Local energies of the spin-1 XXZ J₁–J₂ chain

Each site n ∈ ℤ has a spin Sₙ of length 1 (ħ = 1), and

H = Σₙ [SˣₙSˣₙ₊₁ + SʸₙSʸₙ₊₁ + 0.5 SᶻₙSᶻₙ₊₁ − 0.5 (SˣₙSˣₙ₊₂ + SʸₙSʸₙ₊₂) − 0.25 SᶻₙSᶻₙ₊₂].

Bound the ground-state energy per site, e, by Barta's inequality with Jastrow functions.

Bounds are rounded outwards (lower ones down, upper ones and ⟨H⟩ up). Gaps come from the printed bounds.

Turning S₁, S₃, … by π about z leaves no positive off-diagonal element. The ground state is then nonnegative, so for any ψ > 0, e is an average of the local energy Hψ/ψ per site over configurations, and at least its minimum. For spins of length s and z component m, put ψ = φ Π √binomial(2s, s + m). A step from m to m ± 1 then contributes s ∓ m in place of a square root. In patterns, +, 0 and − are m = 1, 0 and −1.

For φ = 1 the local energy is 0.25 on the repeated pattern +, −1.5 on 0, −1.375 on +0, −2.75 on +−, −25/12 on ++− and −2.125 on +0+−, and a search of all patterns finds nothing lower than −2.75.

For φ = Πₙ u^((Sᶻₙ)²), lowering Sᶻₙ and raising Sᶻₙ₊₁ multiplies φ by u^(−2Sᶻₙ + 2Sᶻₙ₊₁ + 2); lowering Sᶻₙ and raising Sᶻₙ₊₂, by u^(−2Sᶻₙ + 2Sᶻₙ₊₂ + 2) (with the values before the move).

pattern | local energy | at u = 6/5
+ | 0.25 | 0.2500
0 | −1.5u² | −2.1600
+0 | −1.125 − 0.25u² | −1.4850
+− | −0.75 − 2u⁻² | −2.1389
+00− | −1.125 − 0.5u⁻² − 0.25u² | −1.8322

Each piece of the local energy depends on at most three consecutive spins, so a configuration is a path through overlapping words, and the lowest is a cycle. The table shows a few, including the lowest from a search of them all, the pattern 0, so e ≥ −2.16.

A matrix-product state of bond dimension 32 gives e ≤ −1.671. Each row below optimizes one factor for every product of z components of its type and of even degree. The factors printed above were simplified, so a row of the same type can do better. A gap is the distance to −1.671 as a fraction of |e| ≈ 1.671.

products | factors | e ≥ | gap | some lowest patterns | ⟨H⟩ in ψ | time
one site | 1 | −2.148 | 29% | 0, +− | −1.452 | 0.01 s
pairs, distance ≤ 1 | 2 | −1.820 | 8.9% | 0, +−, ++−− | −1.596 | 0.01 s
pairs, distance ≤ 2 | 3 | −1.809 | 8.3% | 0, +−, ++−− | −1.612 | 0.02 s
pairs, distance ≤ 3 | 4 | −1.756 | 5.1% | 0, +−, +0− | −1.629 | 0.2 s
degree ≤ 4, distance ≤ 2 | 8 | −1.779 | 6.5% | 0, +−, ++−− | −1.618 | 0.05 s
degree ≤ 4, distance ≤ 3 | 17 | −1.730 | 3.5% | 0, +−, +0− | −1.634 | 0.6 s

So local energies and that state give −1.730 ≤ e ≤ −1.671. The lower bound comes from the optimized factors of the row “degree ≤ 4, distance ≤ 3”, by a separate certificate that is not printed. For comparison, locally translation-invariant density matrices on five spins give e ≥ −1.747 (0.3 s), a gap of 0.076, which is 1.3 times wider than the 0.059 of local energies.